Relaxation rate of a birth–death process with pairwise autocatalysis

A count n = 0, 1, 2, … rises by one at rate b(n) = 16 + 0.25n + 0.5n(n − 1) (inflow + division + pairwise autocatalysis) and falls by one at rate d(n) = n(n + 1) + 12 min(n, 1) (recombination with an excess partner + service). Bound the generator's gap Δ, with no cut-off on n.

Bounds are rounded outwards (lower ones down, upper ones up), and the constant B in Hardy's inequality is rounded up. Percentages come from the printed bounds.

For any observable f, the differences f(n+1) − f(n) decay under a tridiagonal matrix whose row n is −d(n), a(n) = b(n) + d(n+1), −b(n+1). Constants drop out, so its lowest level is Δ. A positive trial vector with successive ratios v(n) gives Chen's Barta-type bound Δ ≥ inf κ(n), κ = a(n) − d(n)/v(n−1) − b(n+1)v(n).
With v = 1, κ = n + 1.75 for n ≥ 1, and runs 13.75, 2.75, 3.75, 4.75, 5.75, 6.75, …. Its least value is at n = 1, so Δ ≥ 11/4.

From π(n+1)/π(n) = b(n)/d(n+1), the equilibrium π runs 0.205, 0.234, 0.211, 0.154, 0.095, 0.052, 0.026, 0.013, 0.0058, 0.0026, …, with median 2. Hardy's inequality gives Δ ≥ 1/(4B), where B is the largest product of a tail's probability and the resistance Σ1/(πb) between it and the median. From the unrounded π, the largest on each side are 0.205 × 0.569 for n ≤ 0 and 0.196 × 0.599 for n ≥ 4. So Δ ≥ 1/(4 × 0.118) ≥ 2.11.

To force κ ≥ x, take p(n) = b(n+1)v(n) from the pivots p(n) = a(n) − x − b(n)d(n)/p(n−1):
n | b | d | a | p at x = 5.7, rounded down | at 5.8, up
0 | 16 | 0 | 30 | 24.3 | 24.2
1 | 16.25 | 14 | 34.25 | 19.18 | 19.05
2 | 17.5 | 18 | 41.5 | 19.37 | 19.17
3 | 19.75 | 24 | 51.75 | 21.57 | 21.23
4 | 23 | 32 | 65 | 25.17 | 24.54
5 | 27.25 | 42 | 81.25 | 30.07 | 28.82
6 | 32.5 | 54 | 100.5 | 36.43 | 33.81
7 | 38.75 | 68 | 122.75 | 44.71 | 39.02
8 | 46 | 84 | 148 | 55.87 | 43.18
9 | 54.25 | 102 | 176.25 | – | 42.31
10 | 63.5 | 122 | 207.5 | – | 18.6
11 | 73.75 | 144 | 241.75 | – | −335
As p(8) ≥ b(9), continue with v = 1. Then κ(9 + j) − 5.7 ≥ j + 5.05 ≥ 0, so Δ ≥ 5.7. The pivot −335 shows that a finite block has a level at or below 5.8, so Δ ≤ 5.8.

The same two tests, with x optimized:
pivots kept | tail v | Δ ≥ | Δ ≤ | width over the best upper bound | seconds
3 | 51/50 | 4.76 | 11.5 | 117% | 0.03
6 | 1 | 5.51 | 6.74 | 21% | 0.02
9 | 1 | 5.721 | 5.92 | 3.5% | 0.03
11 | 1 | 5.7522 | 5.802 | 0.86% | 0.03
14 | 1 | 5.76052 | 5.7662 | 0.099% | 0.02
17 | 1 | 5.76134 | 5.76195 | 0.011% | 0.03
20 | 1 | 5.76142 | 5.76149 | 0.0012% | 0.03

So 5.76142 ≤ Δ ≤ 5.76149, a width of 0.0012% of the upper bound. Hardy reaches 37% of that bound, and v = 1 reaches 48%. The test function n has ⟨b⟩/Var n ≈ 19.3/3.28, about 1.02 times that bound (uncertified).